The octupole polarizability of a Coulomb tail with a modified core, in three dimensions

One particle moves in the 3D continuum with H = −½∇² + V and V = 3/r − 5/(r + 1/4). The positive function ψ = (1 + 4r) exp(−r) solves Hψ = Eψ with E = −1/2, and so is the ground state. For W = r³ P₃(cos θ), bound α = 2⟨Wψ|(H − E)⁻¹|Wψ⟩/⟨ψ|ψ⟩ from both sides, using only averages in ψ. Bounds are rounded outwards. Widths are taken from the printed bounds; other table entries, intermediate steps and diagnostics use unrounded values.

As an exception, percentages come from the printed numbers.

The density ψ² has ⟨r⁴⟩ = 11385/122, ⟨r⁵⟩ = 101115/244, ⟨r⁶⟩ = 125055/61, ⟨r⁷⟩ = 1363635/122 and ⟨r⁸⟩ = 8122275/122. With u = rψ′/ψ, ⟨u²r⁴⟩ = 82215/61, ⟨u²r⁵⟩ = 932715/122 and ⟨u²r⁶⟩ = 5740875/122, and by parts ⟨2urᵏ⟩ = −(k + 3)⟨rᵏ⟩. The angular factor Y = P₃(cos θ) has mean square 1/7, and −r²∇²Y = 12Y.

For a trial response Fψ, the energy above E is ½⟨|∇F|²⟩, so Hylleraas's principle reads α ≥ ⟨4FW − |∇F|²⟩. With F = f(r)Y this is (1/7)⟨4fr³ − f′² − 12f²/r²⟩. The best multiple of r³ gives Kirkwood's α ≥ (1/7)×(250110/61)²/(239085/122) = 18913080/15433 ≈ 1225. Adding r⁴ gives the matrix [239085/122, 606690/61; 606690/61, 3501540/61] and source v = (250110/61, 1363635/61), so f = 244225r³/254523 + 75741r⁴/339364 and α ≥ (1/7)×8923.50 ≈ 1274.7.

From above, take any flow J that carries the induced charge, −∇·(ψ²J) = 2ψ²W. Then ⟨4FW − |∇F|²⟩ = ⟨|J|² − |J − ∇F|²⟩, so α ≤ ⟨|J|²⟩ (Thomson's principle), with no need for a gap. For J = aY r̂ + br∇Y, any a(r) fixes 12b = 2r⁴ + ra′ + (2 + 2u)a, and α ≤ (1/7)⟨a² + 12b²⟩. A purely angular flow gives α ≤ (1/21)⟨r⁸⟩ = 386775/122 ≈ 3171. For a = cr², the bound is (1/84)[16244550/61 − 2×(1250550/61)c + Bc²], with B = 4×(82215/61) − 28×(11385/122) = 169470/61. At c = 1985/269 it is α ≤ 22469550/16409 ≈ 1370. Two terms have B = [169470/61, 854280/61; 854280/61, 4853835/61] and the source 5v, so a = 2.644 r² + 0.9393 r³ and α ≤ 1275.1.

With n terms on each side (powers 3, 4, 5, 6, … in f, and one lower in a):
n | ms | α ≥ | α ≤ | width/α
1 | 1 | 1220 | 1370 | 12%
2 | 2 | 1274.78 | 1275.07 | 0.023%
3 | 5 | 1274.915 | 1274.991 | 0.0060%
4 | 9 | 1274.947 | 1274.973 | 0.0020%
6 | 18 | 1274.9606 | 1274.9644 | 0.00030%
8 | 31 | 1274.96243 | 1274.96324 | 6.4×10⁻⁵%
12 | 71 | 1274.962871 | 1274.962938 | 5.3×10⁻⁶%

Before rounding, the width is exactly ⟨|J − ∇F|²⟩. The flow accounts for 63% of it at n = 1 and 37% at n = 2. Kirkwood's value, 18913080/15433, is 3.9% too low. Read backwards with the last row, Unsöld's α ≤ 2⟨W²⟩/Δ limits the gap Δ from E to this channel's spectrum to at most 0.4595. The continuum is 1/2 above E, so the channel holds a bound state.